Temple and Lehmann bounds for a harmonic trap with a Gaussian dimple in the p wave

In the continuum in three dimensions, H = −½∇² + V(r) (ħ = 1, unit mass), with V(r) = r²/2 − 5e^(−2r²). Bound the lowest level E with ℓ = 1, using N-term polynomials in r times r² e^(−2r) or in r² times r² e^(−0.7r²) as reduced radial functions. Errors are relative to the kinetic energy.

Bounds are rounded outwards (lower ones down, upper ones up), and Temple's parameter ρ is rounded down. Errors and the gap come from the printed numbers.

Temple's bound, E ≥ ⟨H⟩ − σ²/(ρ − ⟨H⟩) with σ² = ⟨H²⟩ − ⟨H⟩², follows from (H − E)(H − ρ) ≥ 0. It needs a ρ above ⟨H⟩ and no higher than the rest of this sector's spectrum. Interval arithmetic shows V + 1/r² ≥ 8.892 + 0.038963745/sinh²(0.31r) − 9.813732 sech²(0.31r). That Pöschl–Teller potential, a constant plus ½[α²s(s − 1)/sinh²(αr) − α²b(b + 1) sech²(αr)] with α = 0.31, s = 1.53 and b = 13.8, adds ½[−α²(b − s − 2n)²] to that constant for n nodes. It therefore has its second level at 8.892 + ½[−(0.31·10.27)²] ≈ 3.824, so take ρ = 3.82. For reference, node counting gives 2.046844 < E < 2.046845, with a kinetic energy near 1.75. The tables give the N-term Ritz upper bound, that state's variance and Temple bound, and Lehmann's lower bound. Brackets give errors from the middle of the node count's interval.

For u = r² e^(−2r), Hu/u = 4/r − 2 + 0.5r² − 5e^(−2r²). ⟨1/r⟩ = 1, ⟨r²⟩ = 15/8 = 1.875 and ⟨e^(−2r²)⟩ ≈ 0.158502, so ⟨H⟩ ≈ 2.14499. The square is 16/r² − 16/r + 4 + 4r − 2r² + 0.25r⁴ − 40e^(−2r²)/r + 20e^(−2r²) − 5r²e^(−2r²) + 25e^(−4r²), so ⟨H²⟩ ≈ 21.333 − 16.000 + 4.000 + 5.000 − 3.750 + 1.641 − 10.755 + 3.170 − 0.439 + 1.665 ≈ 5.865 and σ² ≈ 1.264. Temple subtracts 1.264/1.675 ≈ 0.7546.
With u normalized and ru added, the matrices of 1, H and H² are S ≈ [[1, 1.25], [1.25, 1.875]], H ≈ [[2.14499, 2.58873], [2.58873, 4.59251]] and G ≈ [[5.86486, 5.09231], [5.09231, 13.377]]. From the unrounded entries, Ritz's equation is λ² − 6.85614λ + 10.0780 ≈ 0. Lehmann's bound, the best Temple bound in the span, is the root below ρ of det(G − ρH − λ(H − ρS)), here λ² − 16.8608λ + 28.0075 ≈ 0.
N | Ritz | its σ² | its Temple bound | Lehmann
1 | 2.145 (5.6%) | 1.26 | 1.39 (38%) | 1.39 (38%)
2 | 2.135 (5.0%) | 0.902 | 1.59 (26%) | 1.86 (11%)
3 | 2.0530 (0.35%) | 0.0629 | 2.017 (1.7%) | 2.032 (0.85%)
4 | 2.0487 (0.11%) | 0.0157 | 2.0398 (0.40%) | 2.0420 (0.28%)
6 | 2.04772 (0.050%) | 0.0140 | 2.0398 (0.40%) | 2.0429 (0.23%)
8 | 2.04705 (0.012%) | 0.01144 | 2.0405 (0.36%) | 2.0438 (0.17%)
At N = 8 (1.4 s), the Ritz state's innermost 1% of probability carries 73% of σ², and its outermost 1% carries 10%. The node count's ρ = 4.04 would take Lehmann's bound to 2.0442 (0.15%).

For u = r² e^(−0.7r²), Hu/u = 3.5 − 0.48r² − 5e^(−2r²). ⟨r²⟩ = 25/14 ≈ 1.785714 and ⟨e^(−2r²)⟩ = 49√119/4913 ≈ 0.1087985, so ⟨H⟩ ≈ 2.09886. The square is 12.25 − 3.36r² + 0.2304r⁴ − 35e^(−2r²) + 4.8r²e^(−2r²) + 25e^(−4r²), so ⟨H²⟩ ≈ 12.25000 − 6.00000 + 1.02857 − 3.80795 + 0.38399 + 0.85561 ≈ 4.7102 and σ² ≈ 0.3050. Temple subtracts 0.3050/1.721 ≈ 0.1772.
Adding r²u gives S ≈ [[1, 1.78571], [1.78571, 4.46429]], H ≈ [[2.09886, 3.70715], [3.70715, 11.8969]] and G ≈ [[4.71023, 8.05826], [8.05826, 36.9104]]. From the unrounded entries, Ritz's equation is λ² − 6.29319λ + 8.80202 ≈ 0. Lehmann's is λ² − 7.61031λ + 10.9487 ≈ 0.
N | Ritz | its σ² | its Temple bound | Lehmann
1 | 2.099 (3.0%) | 0.305 | 1.92 (7.2%) | 1.92 (7.2%)
2 | 2.099 (3.0%) | 0.301 | 1.92 (7.2%) | 1.92 (7.2%)
3 | 2.061 (0.81%) | 0.1304 | 1.986 (3.5%) | 2.011 (2.0%)
4 | 2.0541 (0.41%) | 0.0863 | 2.005 (2.4%) | 2.014 (1.9%)
6 | 2.0483 (0.083%) | 0.0252 | 2.034 (0.73%) | 2.035 (0.68%)
8 | 2.04716 (0.018%) | 0.00719 | 2.0431 (0.21%) | 2.0433 (0.20%)
At N = 8 (70 ms), the Ritz state's innermost 1% of probability carries 27% of σ², and its outermost 1% carries 14%.

With ρ = 3.82, the tables give at best 2.0438 ≤ E ≤ 2.04705, a gap of 0.19%.